Lower bounds from spin-reflection positivity for a C₁₀H₁₀ non-Kekulé diradical with one hexagon in the Pariser–Parr–Pople model

The molecule is C₁₀H₁₀, with the SMILES [CH2]c1cccc([CH2])c1C=C. Its 10 carbons, numbered in that order, have one π orbital each, and the 10 bonds are 1–2–…–7, 8–9–10, 2–8 and 6–8. The Hamiltonian is H = −t Σ hᵢⱼ + U Σ nᵢ↑nᵢ↓ + Σ Vᵢⱼ(nᵢ − 1)(nⱼ − 1), where hᵢⱼ = Σσ (c†ᵢσ cⱼσ + h.c.) hops along a bond. Here t = 2.4 eV and U = 11.26 eV. The geometry is idealized as flat, with bonds of 1.4 Å, regular rings, radial bonds from the rings and 120° angles in the chains; 2–8–9–10 is trans. The last sum has each pair of atoms once. At r Å apart, Vᵢⱼ is Ohno's form U/√(1 + (Ur/14.4)²) rounded to 0.01 eV, which at the shortest distances gives 7.59 eV at 1.40 Å, 5.25 eV at 2.425 Å and 4.68 eV at 2.80 Å.

E(M) is the lowest energy of this finite lattice model with 10 π electrons and Sᶻ = M, that is, with total spin at least M. We certify these energies and the spin gap.

Bounds are rounded outwards (lower ones down, upper ones up), unless marked ≈. Differences and percentages come from the printed numbers, and errors marked < are rounded up.

Atoms 1, 3, 5, 7, 8 and 10 form one sublattice, against four in the other, and we start from half the difference, M = 1. Exchange particles and holes for the down spins, with a sign on one sublattice. A state becomes a 210×210 matrix W, indexed by the occupations a of six up electrons and b of six down holes. H acts as L(W) = TW + WT + D∘W, where T is the spinless hopping, ∘ multiplies entries, and D(a, b) = ½Σᵢⱼ Vᵢⱼ(aᵢ − bᵢ)(aⱼ − bⱼ) with Vᵢᵢ = 11.26 eV. Moving one electron from atom 1 to 2 costs D = 11.26 − 7.59 = 3.67 eV. The matrix V has no eigenvalue below 1.65 eV, so the cross term −a·Vb is minus a Gram matrix.

Replacing a Hermitian W by |W| can't raise that term and changes no other, so some lowest state has W₀ ⪰ 0 (Lieb). If W ≻ 0 and L(W) ⪰ eW, then E(1) tr(W₀W) = tr(W₀L(W)) ≥ e tr(W₀W). This matrix form of Barta's bound needs only 210×210 factorizations for 44,100 amplitudes. The Hückel levels are ±5.492, ±3.394 (twice), ±2.098 and 0 (twice) eV. W = 1 has L(W) = 2T, so the lowest six give e ≈ 2×(−14.378) = −28.756 eV. The best determinant found gives −19.59629 eV and a converged Lanczos vector −20.65077 eV. Errors below are measured from the latter, as shares of the correlation energy between the two, 1.05448 eV.

The matrix exp(−βT) is a projected spin-density-wave state, and multiplying its entries by exp(−gD), a Jastrow factor, keeps it positive (β and g are in 1/eV). With tr W² = 1 and δ = 10⁻⁷ added to the diagonal, the largest e and the Rayleigh quotient bracket E(1) (a dash is below −100):

β | g = 0 | g = 0.02 | g = 0.05 | g = 0.07 | g = 0.1
0.3 | [−29.8, −18.3] | [−22.9, −18.1] | [−22.2, −17.6] | [−22.4, −17.1] | [−22.9, −16.3]
0.5 | [–, −19.4] | [−65, −19.69] | [−23.9, −19.74] | [−21.52, −19.6] | [−22.0, −19.2]
0.7 | [–, −19.4] | [–, −19.88] | [−36, −20.23] | [−23.7, −20.29] | [−22.3, −20.14]
1.5 | [–, −19.0] | [–, −19.6] | [−61, −20.19] | [−46, −20.41] | [−37, −20.49]
3 | [–, −18.8] | [–, −19.5] | [–, −20.12] | [–, −20.35] | [–, −20.46]
10 | [–, −18.8] | [–, −19.5] | [–, −20.12] | [–, −20.35] | [–, −20.46]

The best lower bound here, at β = 0.5 and g = 0.07, errs by 82%, and the best upper bound, at β = 1.5 and g = 0.1, by 15%. The latter state's own lower bound is worse than that of W = 1. Lanczos vectors grown from W = 1 needn't be positive, so δ is tuned for their lower bounds.

steps | least eigenvalue of W | δ | E(1) ≥ | error | E(1) ≤ | error
4 | −0.04 | 0.1 | −23.63 | 283% | −16.979 | 348%
8 | −0.01 | 0.1 | −22.07 | 135% | −20.323 | 31%
12 | −0.002 | 0.03 | −22.74 | 198% | −20.634 | 1.6%
16 | −5×10⁻⁴ | 0.003 | −21.58 | 88% | −20.6494 | 0.13%
24 | −4×10⁻⁵ | 3×10⁻⁴ | −20.721 | 6.7% | −20.65077 | <0.0010%

After 80 Lanczos steps, W's eigenvalues begin 0.944, 0.172, 0.139, 0.134 and 0.097. With δ = 10⁻⁷ it proves −20.65079 ≤ E(1) ≤ −20.65077 eV, in 0.3 s. Other sectors go the same way.

M | size of W | free electrons | E(M) ≥ | E(M) ≤ | E(M) − E(M − 1)
0 | 252 | −28.756 | −20.6508 | −20.6507 | –
1 | 210 | −28.756 | −20.6508 | −20.6507 | [−0.0001, 0.0001]
2 | 120 | −24.560 | −17.3323 | −17.3322 | [3.3184, 3.3186]
3 | 45 | −17.772 | −12.6922 | −12.6921 | [4.6400, 4.6402]
4 | 10 | −10.984 | −7.4573 | −7.4572 | [5.2348, 5.2350]
5 | 1 | 0.000 | 0.0000 | 0.0000 | [7.4572, 7.4573]

So E(1) belongs to a triplet, no state lies more than 0.0001 eV below it, and the lowest state of higher spin is 3.3184 to 3.3186 eV above it, against 4.196 eV for free electrons.